Ground-state bootstrap of two planar rotors with nematic coupling

The angles φⱼ have period 2π, and nⱼ = −i ∂/∂φⱼ has no cut-off. H = n₁² + n₂² + V, with
  V = −2 cos φ₁ − 2 cos φ₂ + cos(φ₁ − φ₂) + 2 cos 3φ₁ + 2 cos 3φ₂ − 2 cos(2φ₁ − 2φ₂).
Bound the ground energy E₀ on both sides.

Bounds, including derived ones, are rounded outwards (lower ones down, upper ones up). Gaps and growth factors come from the printed numbers.

The ground state is invariant under (φ₁, φ₂) → (−φ₁, −φ₂) and (φ₁, φ₂) → (φ₂, φ₁). For an angle θ, write i[H, θ] = 2κm with [θ, m] = i, and V′ = i[m, V]. The stationarity of m sin tθ is the recursion 2κt⟨m cos tθ m⟩ = ⟨V′ sin tθ⟩ − ½κt³⟨cos tθ⟩. For instance, at t = 1:
  θ = 3φ₁: κ = 9, m = (1/3)n₁, V′ = (2 sin φ₁ − sin(φ₁ − φ₂) − 6 sin 3φ₁ + 4 sin(2φ₁ − 2φ₂))/3
    ⟨m cos θ m⟩ = (−6 + 2⟨cos 2φ₁⟩ − 27⟨cos 3φ₁⟩ − ⟨cos(2φ₁ + φ₂)⟩ + 4⟨cos(φ₁ + 2φ₂)⟩ − 2⟨cos 4φ₁⟩ + ⟨cos(4φ₁ − φ₂)⟩ + 6⟨cos 6φ₁⟩ − 4⟨cos(5φ₁ − 2φ₂)⟩)/108
  θ = 2φ₁ − 2φ₂: κ = 8, m = 0.25n₁ − 0.25n₂, V′ = 0.5 sin φ₁ − 0.5 sin φ₂ − 0.5 sin(φ₁ − φ₂) − 1.5 sin 3φ₁ + 1.5 sin 3φ₂ + 2 sin(2φ₁ − 2φ₂)
    ⟨m cos θ m⟩ = (4 − ⟨cos(φ₁ − φ₂)⟩ − 3⟨cos(2φ₁ + φ₂)⟩ + ⟨cos(2φ₁ − φ₂)⟩ − 3⟨cos(φ₁ + 2φ₂)⟩ + ⟨cos(φ₁ − 2φ₂)⟩ − 16⟨cos(2φ₁ − 2φ₂)⟩ − ⟨cos(3φ₁ − 2φ₂)⟩ − ⟨cos(2φ₁ − 3φ₂)⟩ + ⟨cos(3φ₁ − 3φ₂)⟩ + 3⟨cos(5φ₁ − 2φ₂)⟩ + 3⟨cos(2φ₁ − 5φ₂)⟩ − 4⟨cos(4φ₁ − 4φ₂)⟩)/64

For a real periodic F, H is the local energy ε = (H exp F)/exp F plus a positive form in the operators ∂ⱼ − ∂ⱼF. Take
  F = 0.39 cos φ₁ + 0.39 cos φ₂ − 0.18 cos(φ₁ − φ₂) − 0.18 cos 3φ₁ − 0.18 cos 3φ₂ + 0.18 cos(2φ₁ − 2φ₂)
  ∂₁F = −0.39 sin φ₁ + 0.18 sin(φ₁ − φ₂) + 0.54 sin 3φ₁ − 0.36 sin(2φ₁ − 2φ₂)
  ∂₂F = −0.39 sin φ₂ − 0.18 sin(φ₁ − φ₂) + 0.54 sin 3φ₂ + 0.36 sin(2φ₁ − 2φ₂)
  ε = −0.6057 − 1.5398 cos φ₁ − 1.5398 cos φ₂ + 0.28665 cos 2φ₁ + 0.7696 cos(φ₁ − φ₂) + 0.28665 cos 2φ₂ + 0.38 cos 3φ₁ + 0.0972 cos(2φ₁ + φ₂) − 0.2106 cos(2φ₁ − φ₂) + 0.0972 cos(φ₁ + 2φ₂) − 0.2106 cos(φ₁ − 2φ₂) + 0.38 cos 3φ₂ − 0.2106 cos 4φ₁ − 0.5276 cos(2φ₁ − 2φ₂) − 0.2106 cos 4φ₂ + 0.0972 cos(4φ₁ − φ₂) + 0.1404 cos(3φ₁ − 2φ₂) + 0.1404 cos(2φ₁ − 3φ₂) + 0.0972 cos(φ₁ − 4φ₂) + 0.1458 cos 6φ₁ − 0.1296 cos(3φ₁ − 3φ₂) + 0.1458 cos 6φ₂ − 0.1944 cos(5φ₁ − 2φ₂) − 0.1944 cos(2φ₁ − 5φ₂) + 0.1296 cos(4φ₁ − 4φ₂)
A sum of squares proves ε ≥ −3.02, so E₀ ≥ −3.02.

At level L, an operator O combines products of up to L of V's exponentials, and of up to L − 1 with one nⱼ. Every state has ⟨O†O⟩ ≥ 0, and the ground state is stationary and has ⟨O†[H, O]⟩ ≥ 0 too. The least and greatest ⟨H⟩ that they allow bound E₀, by exactly checked semidefinite duals. The gap is from the lower bound to the best trial energy, relative to the energy gained from V, −E₀ ≈ 2.13.

L | operators | lower, from ⟨O†O⟩ alone | lower | upper | gap | seconds
1 | 15 | −3.05 | −2.65 | none | 0.24 | 0.08
2 | 87 | −2.154 | −2.1352 | 1.48 | 0.0017 | 2

Trial states give E₀ ≤ −1.94 (a product state) and E₀ ≤ −2.1316 (all |nⱼ| ≤ 15). With constraints left out at level 2:

restriction | lower | distance from the best trial energy grows by
no exponential multiplies an nⱼ | −2.187 | ×15
only multiples of one term's angle | −2.175 | ×12
no product of two exponentials | −2.27 | ×38
no new operator uses 2φ₁ − 2φ₂ | −2.144 | ×3.4
no new operator uses φ₁ − φ₂ | −2.1382 | ×1.8

The constraints bound other means too. The last two columns are uncertified.

mean of | certified at level 2, with ⟨H⟩ ≤ the trial energy | an optimum of ⟨O†O⟩ ≥ 0 at level 1 | product state
cos(2φ₁ − 2φ₂) | [0.183, 0.230] | 0.43 | 0 within 10⁻⁴
cos(φ₁ − φ₂) | [0.30, 0.42] | 0.36 | 0.35
cos φ₁ | [0.555, 0.587] | 0.54 | 0.59
cos 3φ₁ | [−0.212, −0.191] | −0.35 | −0.20
n₁² | [0.478, 0.535] | 0.50 | 0.43
n₁n₂ | [−0.069, −0.032] | −0.093 | 0 within 10⁻⁴

The mean of cos(φ₁ − φ₂) is provably positive, so that term is frustrated. O = −sin φ₁ − sin φ₂ − 0.1 sin 3φ₁ − 0.1 sin 3φ₂ has zero mean, ⟨O[H, O]⟩ ≤ 1.043 and ⟨O²⟩ ≥ 1.019, so E₁ − E₀ ≤ 1.024 (diagonalization gives 0.883). The harmonic approximation min V + ½Σω, with min V ≈ −7.158 and ω ≈ 6.08, 8.06, gives −0.088, which is provably too high.